Spin-1 Ising chain, with J₁, J₂, K₁, W and D

An infinite chain has spins S = 0 or ±1. The energy is the sum over i of w = J₁Sᵢ₋₁Sᵢ + J₂Sᵢ₋₂Sᵢ + K₁Sᵢ₋₁²Sᵢ² + WSᵢ₋₂Sᵢ₋₁Sᵢ + DSᵢ². Bound the least energy per site, E₀, over all sequences, for (J₁, J₂, K₁, W, D) = (3, 3, 2, −1, −1), (2, 1, 1, 2, −1) and (−2, 4, 1, −3, 2).

A sequence is a walk v → v′ on 9 states, the last two symbols, and w(x) is the cost of appending x. For any function u, u(v′) − u(v) telescopes, so E₀ ≥ min [w + u(v′) − u(v)] over all steps. Any cycle's mean cost is an upper bound, and the best u reaches the minimum mean cycle.

For (3, 3, 2, −1, −1), no step is cheaper than appending + to −−, so E₀ ≥ −3 − 3 + 2 − 1 − 1 = −6. Let fₖ(v) = min [w + fₖ₋₁(v′)], with f₀ = 0, be the least cost of k steps from v.

v | w(+) | w(0) | w(−) | f₁ | f₂ | f₃ | f₄ | f₅ | f₆
++ | 6 | 0 | −4 | −4 | −4 | −10 | −10 | −14 | −16
+0 | 2 | 0 | −4 | −4 | −6 | −8 | −10 | −12 | −16
+− | 2 | 0 | 0 | 0 | −6 | −6 | −10 | −12 | −14
0+ | 4 | 0 | −2 | −2 | −4 | −8 | −8 | −12 | −14
00 | −1 | 0 | −1 | −1 | −3 | −5 | −9 | −9 | −13
0− | −2 | 0 | 4 | −2 | −4 | −6 | −8 | −12 | −12
−+ | 2 | 0 | 0 | 0 | −4 | −6 | −8 | −10 | −12
−0 | −4 | 0 | 2 | −4 | −6 | −8 | −12 | −12 | −16
−− | −6 | 0 | 8 | −6 | −6 | −10 | −12 | −14 | −16

Cutting the walk into free pieces of k steps gives E₀ ≥ min fₖ/k = −6, −3, −10/3, −3, −14/5, −8/3. Karp's algorithm finds the cycle (+0−0+−−), which gives E₀ ≤ −16/7, leaving gaps of 36%, 6.9%, 10%, 6.9%, 5.0%, 3.7%. Gaps are relative to the full range of the energy per site, from the minimum to the maximum mean cycle, 72/7. Take u = min [fₖ + (16/7)k] over k = 0 to 6. Then no excess Δ = w + u(v′) − u(v) + 16/7 is negative:

v | u | Δ(+) | Δ(0) | Δ(−)
++ | −22/7 | 58/7 | 22/7 | 0
+0 | −16/7 | 38/7 | 32/7 | 0
+− | −10/7 | 40/7 | 6/7 | 0
0+ | −8/7 | 30/7 | 8/7 | 0
00 | 0 | 1/7 | 16/7 | 5/7
0− | −4/7 | 6/7 | 0 | 22/7
−+ | 0 | 8/7 | 0 | 6/7
−0 | −20/7 | 0 | 36/7 | 46/7
−− | −26/7 | 0 | 22/7 | 72/7

Δ vanishes along −− → −+ → +0 → 0− → −0 → 0+ → +− → −−, which repeats (+0−0+−−), so E₀ = (3K₁ + 2W + 5D − J₁ − 4J₂)/7 = −16/7. No other cycle ties. A cheapest fault, …(+0−0+−−) +−− (+0−0+−−)…, pays 6/7 on −+ → +−. Now vary J₂ alone. As E₀ is concave, certificates at the crossings and limits (not shown) prove the whole table.

a ground state | E₀ | range
(+−) | J₂ − 2 | J₂ ≤ 5/7
(+0−+−0) | (−7 − J₂)/6 | 5/7 ≤ J₂ ≤ 1
(+0−) | (−3 − J₂)/3 | 1 ≤ J₂ ≤ 9/5
(+0−0+−−) | (−4 − 4J₂)/7 | 9/5 ≤ J₂ ≤ 11/3
(++−−) | 1 − J₂ | J₂ ≥ 11/3

For (2, 1, 1, 2, −1), no step is cheaper than appending − to ++, so E₀ ≥ −2 − 1 + 1 − 2 − 1 = −5.

v | w(+) | w(0) | w(−) | f₁ | f₂ | f₃ | f₄
++ | 5 | 0 | −5 | −5 | −8 | −9 | −14
+0 | 0 | 0 | −2 | −2 | −4 | −5 | −10
+− | −3 | 0 | 3 | −3 | −4 | −9 | −12
0+ | 2 | 0 | −2 | −2 | −5 | −6 | −11
00 | −1 | 0 | −1 | −1 | −3 | −6 | −9
0− | −2 | 0 | 2 | −2 | −3 | −8 | −11
−+ | −1 | 0 | 1 | −1 | −6 | −9 | −10
−0 | −2 | 0 | 0 | −2 | −4 | −7 | −8
−− | −1 | 0 | 1 | −1 | −2 | −7 | −10

So E₀ ≥ min fₖ/k = −5, −4, −3, −7/2. Karp's algorithm finds the cycle (++−), which gives E₀ ≤ −3, leaving gaps of 25%, 13%, 0, 6.3%. Gaps are relative to the full range, 8. Take u = min [fₖ + 3k] over k = 0 to 4. Then no excess Δ = w + u(v′) − u(v) + 3 is negative:

v | u | Δ(+) | Δ(0) | Δ(−)
++ | −2 | 8 | 5 | 0
+0 | 0 | 3 | 3 | 1
+− | 0 | 0 | 3 | 6
0+ | 0 | 3 | 3 | 1
00 | 0 | 2 | 3 | 2
0− | 0 | 1 | 3 | 5
−+ | 0 | 0 | 3 | 4
−0 | 0 | 1 | 3 | 3
−− | 0 | 2 | 3 | 4

Δ vanishes along +− → −+ → ++ → +−, which repeats (++−), so E₀ = (3K₁ + 3D − J₁ − J₂ − 3W)/3 = −3. No other cycle ties. A cheapest fault, …(++−) +− (++−)…, pays 4 on −+ → +−. Now vary J₂ alone.

a ground state | E₀ | range
(+−) | J₂ − 2 | J₂ ≤ −1/2
(++−) | (−8 − J₂)/3 | −1/2 ≤ J₂ ≤ 4
(++−−) | −J₂ | J₂ ≥ 4

For (−2, 4, 1, −3, 2), no step is cheaper than appending − to +−, so E₀ ≥ −2 − 4 + 1 − 3 + 2 = −6.

v | w(+) | w(0) | w(−) | f₁ | f₂ | f₃ | f₄
++ | 2 | 0 | 4 | 0 | −2 | −4 | −4
+0 | 6 | 0 | −2 | −2 | −2 | −4 | −4
+− | 12 | 0 | −6 | −6 | −8 | −8 | −10
0+ | 1 | 0 | 5 | 0 | −2 | −3 | −4
00 | 2 | 0 | 2 | 0 | 0 | 0 | −1
0− | 5 | 0 | 1 | 0 | −2 | −2 | −4
−+ | 0 | 0 | 6 | 0 | −2 | −2 | −4
−0 | −2 | 0 | 6 | −2 | −2 | −4 | −5
−− | −2 | 0 | 8 | −2 | −2 | −4 | −4

So E₀ ≥ min fₖ/k = −6, −4, −8/3, −5/2. Karp's algorithm finds the cycle (++−−), which gives E₀ ≤ −1, leaving gaps of 50%, 30%, 17%, 15%. Gaps are relative to the full range, 10. Take u = min [fₖ + k] over k = 0 to 4. Then no excess Δ = w + u(v′) − u(v) + 1 is negative:

v | u | Δ(+) | Δ(0) | Δ(−)
++ | −1 | 3 | 1 | 0
+0 | −1 | 8 | 2 | 0
+− | −6 | 19 | 6 | 0
0+ | 0 | 1 | 0 | 0
00 | 0 | 3 | 1 | 3
0− | 0 | 6 | 0 | 1
−+ | 0 | 0 | 0 | 1
−0 | −1 | 0 | 2 | 8
−− | −1 | 0 | 1 | 9

Δ vanishes along −− → −+ → ++ → +− → −−, which repeats (++−−), so E₀ = K₁ + D − J₂ = −1. Other cycles, such as (+0−0) and (+0−0+−−), have no excess either. In all, 10 steps on 8 states lie on such cycles. The largest eigenvalue of their adjacency matrix is the root 1.2034 of x⁸ − 2x⁴ − x + 1, whose logarithm, 0.185, is the residual entropy per site. Now vary W alone.

a ground state | E₀ | range
(+−−) | (7 + 3W)/3 | W ≤ −52/15
(+0−0+−−) | (2W − 1)/7 | −52/15 ≤ W ≤ −3
(++−−) | −1 | −3 ≤ W ≤ 3
(++−0+0−) | (−1 − 2W)/7 | 3 ≤ W ≤ 52/15
(++−) | (7 − 3W)/3 | W ≥ 52/15